Which solvable potential comes closest to the Hulthén potential?

In the continuum in three dimensions, H = −½∇² + V(r) in atomic units, with V(r) = −0.05/(e^(0.05r) − 1). With n radial nodes, bound the levels (n = 0, ℓ = 1), (n = 0, ℓ = 2) and (n = 1, ℓ = 1) by pointwise comparison with solvable potentials. Errors, in brackets, are relative to the binding energy.

Bounds are rounded outwards (lower ones down, upper ones up); bounds on U − W may have an extra margin. Errors and the gap come from the printed numbers.

Let U be V plus the centrifugal term. If U − W ≥ c everywhere, min–max puts each level above c plus W's level, and U − W ≤ c puts it below. Each c is proved in interval arithmetic, for rounded parameters. Only some of the forms tried are listed. On each side the last is the best, leaving aside any that barely improves on a simpler one. Errors are measured from the middle of the node count's interval.

For n = 0, ℓ = 1, U = −0.05/(e^(0.05r) − 1) + 1/r², and a validated node count gives −0.101043 < E < −0.101042.
- The Kratzer form, W = ½[s(s − 1)/r² − b/r], has the level ½[−b²/(2n + 2s)²]. With s = 1.86 and b = 1.72: W = 0.7998/r² − 0.86/r and U − W ≥ −0.00008, tightest at r ≈ 2.9 and ∞. Adding ½[−(1.72/3.72)²] ≈ −0.10689 gives E ≥ −0.1070 (5.9%).
- The Eckart form, W = ½[s(s − 1)α²/sinh²(αr) − bα coth(αr)], has the level ½[−b²/(2n + 2s)² − α²(n + s)²] if b > 2α(n + s)². With α = 0.026, s = 2 and b = 2: W = 0.000676/sinh²(0.026r) − 0.026 coth(0.026r) and U − W ≥ 0.0242163, tightest at r = 0. Adding ½[−(2/4)² − 0.052²] ≈ −0.12635 gives E ≥ −0.1022 (1.1%).
- The oscillator form, W = ½[s(s − 1)/r² + b²r²], has the level ½[b(4n + 2s + 1)]. With s = 2 and b = 0.0631: W = 1/r² + 0.001990805r² and U − W ≤ −0.214, tightest at r ≈ 6.3. Adding ½[0.0631·5] ≈ 0.1578 gives E ≤ −0.056 (45%).
- Coulomb, with s = 2 and b = 1.99: W = 1/r² − 0.995/r and U − W ≤ 0.02296, tightest at r ≈ 4.9. Adding ½[−(1.99/4)²] ≈ −0.123753 gives E ≤ −0.10079 (0.25%).
- From above, the search found no gain from moving s away from 2 in the Coulomb and oscillator forms.
The gap is 1.4%. This is how far the two best curves lie from U:
r | 1.5 | 2.8 | 4.7 | 7.3 | 11
probability inside r | 2% | 15% | 50% | 85% | 98%
Eckart, below | 0.00103 | 0.00106 | 0.00109 | 0.00113 | 0.00119
Coulomb, above | 0.00161 | 0.00033 | 2×10⁻⁶ | 0.00016 | 0.00069

For n = 0, ℓ = 2, U = −0.05/(e^(0.05r) − 1) + 3/r², and a validated node count gives −0.032754 < E < −0.032753.
- Eckart, with α = 0.026, s = 3 and b = 2: W = 0.002028/sinh²(0.026r) − 0.026 coth(0.026r) and U − W ≥ 0.022649, tightest at r = 0. Adding ½[−(2/6)² − 0.078²] ≈ −0.05860 gives E ≥ −0.0360 (9.9%).
- The Pöschl–Teller form, W = ½[α²s(s − 1)/sinh²(αr) − α²b(b + 1) sech²(αr)], has the level ½[−α²(b − s − 2n)²] if b > s + 2n. With α = 0.11, s = 1.95 and b = 3.43: W = 0.011207625/sinh²(0.11r) − 0.091929145 sech²(0.11r) and U − W ≥ −0.02092, tightest at r ≈ 5.4 and 13. Adding ½[−(0.11·1.48)²] ≈ −0.01325 gives E ≥ −0.0342 (4.4%).
- Oscillator, with s = 3 and b = 0.0217: W = 3/r² + 0.000235445r² and U − W ≤ −0.09434, tightest at r ≈ 13. Adding ½[0.0217·7] ≈ 0.07595 gives E ≤ −0.0183 (44%).
- Pöschl–Teller, with α = 0.095, s = 3 and b = 5.36: W = 0.027075/sinh²(0.095r) − 0.15382932 sech²(0.095r) and U − W ≤ 0.0002, tightest at r ≈ 9.8 and 140. Adding ½[−(0.095·2.36)²] ≈ −0.02513 gives E ≤ −0.0249 (24%).
- Coulomb, with s = 3 and b = 1.97: W = 3/r² − 0.985/r and U − W ≤ 0.02147, tightest at r ≈ 8.5. Adding ½[−(1.97/6)²] ≈ −0.053901 gives E ≤ −0.03243 (0.99%).

For n = 1, ℓ = 1, U = −0.05/(e^(0.05r) − 1) + 1/r², and a validated node count gives −0.033165 < E < −0.033164.
- Kratzer, with s = 1.71 and b = 1.61: W = 0.60705/r² − 0.805/r and U − W ≥ −0.00004, tightest at r ≈ 4.1 and ∞. Adding ½[−(1.61/5.42)²] ≈ −0.04412 gives E ≥ −0.0442 (33%).
- Pöschl–Teller, with α = 0.16, s = 1.16 and b = 3.82: W = 0.00237568/sinh²(0.16r) − 0.23567872 sech²(0.16r) and U − W ≥ −0.03476, tightest at r ≈ 2.0 and 12. Adding ½[−(0.16·0.66)²] ≈ −0.00558 gives E ≥ −0.0404 (22%).
- Eckart, with α = 0.026, s = 2 and b = 2.01: W = 0.000676/sinh²(0.026r) − 0.02613 coth(0.026r) and U − W ≥ 0.025811, tightest at r ≈ 18. Adding ½[−(2.01/6)² − 0.078²] ≈ −0.059155 gives E ≥ −0.03335 (0.56%).
- Pöschl–Teller, with α = 0.072, s = 2 and b = 6.18: W = 0.005184/sinh²(0.072r) − 0.1150132608 sech²(0.072r) and U − W ≤ 0.00003, tightest at r ≈ 13 and ∞. Adding ½[−(0.072·2.18)²] ≈ −0.01232 gives E ≤ −0.0122 (63%).
- Coulomb, with s = 2 and b = 1.97: W = 1/r² − 0.985/r and U − W ≤ 0.02147, tightest at r ≈ 8.5. Adding ½[−(1.97/6)²] ≈ −0.053901 gives E ≤ −0.03243 (2.2%).

By these comparisons, the step from (n = 1, ℓ = 1) up to (n = 0, ℓ = 2) is between −0.0018 and 0.0010, which leaves their order open.